A moment bootstrap for the attractive Hubbard model on the square-octagon lattice at n = 7/8

Spin-½ electrons move on an infinite two-dimensional lattice with sites A, B, C and D in each cell. Each cell's bonds, with the far end's cell offset in brackets, are of two types:
  α (in squares): A–B, A–D, B–C, C–D, with t = 1
  β (between squares): A–C(1,0), B–D(0,1), with t = 1.5
Each site has three bonds.

  H = −Σ_bonds t T_ij + Σ_sites U d_i,

with T_ij = Σ_σ (c†_iσ c_jσ + h.c.), n_i = n_i↑ + n_i↓ and d_i = n_i↑ n_i↓. Here U = −1. There are n = 7/8 electrons per site, or 7/2 per cell, and e is the ground-state energy per site. Which families of operators raise the lower bound on e most?

Bounds on e are rounded outwards (lower ones down, upper ones up). Gaps and percentages come from the rounded bounds.

For any operators O_a, the matrix ⟨O_a† O_b⟩ is positive semidefinite. The expectation values (moments) of a ground state averaged over the symmetries of H obey this. So the least energy of all symmetric moments that do, and that have the given density, is a lower bound, which a sum of squares certifies. Sites are named by position, so B10 is site B of cell (1,0). The equation of motion
  [c↑(A00), H] = −n↓(A00) c↑(A00) − [c↑(B00) + c↑(D00)] − 1.5 c↑(C10)
suggests which O to try.

Positive density matrices on single bonds, kept throughout, give e ≥ −3.28906. At that optimum the amplitudes g = ⟨c†_i↑ c_j↑⟩ around a site have Σg² = 3 × 0.4364² ≈ 0.571, above Pauli's limit ⟨n↑⟩(1 − ⟨n↑⟩) = 0.438 × 0.562 ≈ 0.246. Operators are taken from windows: those of radius 0 to 2, counted in bonds, around the sites A00 B00 D01 hold 3, 8 and 15 sites. Taking as O every c_i and c†_i in the largest window gives −2.19697. That optimum has Σg² = 2 × 0.208² + 0.335² ≈ 0.199. The site is empty, spin up, spin down or doubly occupied with probabilities 0.4842, 0.0783, 0.0783 and 0.3592, for which Cauchy–Schwarz allows 0.0783(√0.4842 + √0.3592)² ≈ 0.131, so no state has these moments. Adding b_iσ = (2n_i,−σ − 1)c_iσ gives −2.05660. With windows of radius 0, 1 and 2 this bound is −2.67792, −2.11888 and −2.05660.

Upper bounds come from trial states. Uncorrelated sites, filled at random so as to minimize just the on-site terms, have energy −0.4375. A Hartree–Fock state with no appreciable local spins and about equal densities on all sites gives e ≤ −1.97453. Separate strips holding 11/12 of the bonds, in matrix-product states of bond dimension 50, give e ≤ −1.85275. A gap is the distance from a lower bound to −1.97453, relative to the energy −0.4375 + 1.97453 = 1.53703 gained over the uncorrelated sites.

Each round now tries every remaining family and keeps the best. One-site operators fill the window of radius 2, and the others that of radius 1, which has 8 bonds. Here a pair i, j is a bond; l is two bonds from i; ñ_i = n_i − 1; S is the spin. Adjoints and all spin components are included. The 4-site ρ is the density matrix of the sites A00 B00 D01 C10. A ground state also has ⟨[H, O]⟩ = 0, which is tried for number-conserving O of low degree whose equation needs no new moments. Trials above a size limit were skipped. Each entry is the rise of the rounded lower bound, in percent of the distance 0.08207 from −2.05660 to the upper bound, and 0 stands for anything under 0.05.
family | new moments at first | round 1 | round 2 | round 3 | round 4 | round 5
{n_i, n_i², S_i, c†_i c_j} | 198 | 0 | 0 | 0 | 0 | 0
{c_i c_i, c_i c_j} | 65 | 0 | 0 | 0 | 0 | 0
ñ_i c_j | 135 | 1.3 | 0.6 | 0.7 | 0.2 | not tried
S_i c_j | 165 | 1.9 | kept | kept | kept | kept
c†_i c_j c_j | 134 | 0.2 | 0.6 | 0.9 | 0.1 | not tried
{c†_i b_j, b†_i b_j} | 291 | 0 | 0 | 0 | 0 | not tried
S_i b_j | 165 | 0.6 | 1.0 | 1.8 | kept | kept
ñ_i c_l | 196 | 0.7 | 0.8 | 0.3 | 0.3 | kept
S_i c_l | 242 | 1.4 | 2.0 | kept | kept | kept
4-site ρ | 483 | 0.1 | 0.1 | 0.4 | 0.3 | not tried
⟨[H, O]⟩ = 0 | 0 | 0.5 | 0.5 | 0.3 | 0.3 | 0.3

In the ladder each row adds to those above it. The last columns are some uncertified means at one optimum. Sums and limits use their unrounded values.
added | moments | largest matrix | seconds for this solve alone | lower bound | gap | d_i | T_ij on α | T_ij on β | S_i·S_j on α | S_i·S_j on β | Σg² | its Cauchy–Schwarz limit
bonds only | 18 | 4 | <0.1 | −3.28906 | 86% | 0.234 | 1.746 | 1.746 | −0.305 | −0.305 | 0.571 | 0.239
c_i | 37 | 15 | <0.1 | −2.19697 | 14% | 0.359 | 0.832 | 1.342 | −0.069 | −0.117 | 0.199 | 0.131
b_i | 84 | 30 | <0.1 | −2.05660 | 5.3% | 0.230 | 0.755 | 1.429 | −0.119 | −0.209 | 0.199 | 0.240
S_i c_j | 249 | 46 | 0.1 | −2.05504 | 5.2% | 0.227 | 0.758 | 1.427 | −0.044 | −0.167 | 0.199 | 0.241
S_i c_l | 606 | 64 | 0.5 | −2.05337 | 5.1% | 0.224 | 0.758 | 1.429 | −0.046 | −0.168 | 0.199 | 0.242
S_i b_j | 1001 | 80 | 1 | −2.05193 | 5.0% | 0.221 | 0.758 | 1.431 | −0.047 | −0.169 | 0.200 | 0.243
ñ_i c_l | 1418 | 98 | 2 | −2.05166 | 5.0% | 0.220 | 0.758 | 1.432 | −0.047 | −0.170 | 0.200 | 0.243
⟨[H, O]⟩ = 0 | 1418 | 98 | 3 | −2.05143 | 5.0% | 0.220 | 0.761 | 1.427 | −0.048 | −0.168 | 0.200 | 0.243
A spin with three neighbours has Σ_j S_i·S_j ≥ −1.25. In the row 'c_i', a site holds a spin with probability 0.157, which allows −0.196, yet the sum is −0.255. The later rows respect this to 0.01.

From the bound −2.05143 after round 5, leaving out c_i costs 0.41329; b_i costs 0.02461; S_i c_j costs 0.00190; S_i c_l costs 0.00165; S_i b_j costs 0.00141; ñ_i c_l costs 0.00028; ⟨[H, O]⟩ = 0 costs 0.00023.

The gap 0.07690 of the best bound splits among the terms of H by the difference of their uncertified means:
term | coefficient per site | mean in the bound | in the best trial state | part of the gap
d_i | −1 | 0.220 | 0.191 | 0.029
T_ij on α bonds | −1 | 0.761 | 0.684 | 0.077
T_ij on β bonds | −0.75 | 1.427 | 1.466 | −0.029

Result: −2.05143 ≤ e ≤ −1.97453, a gap of 5.0%.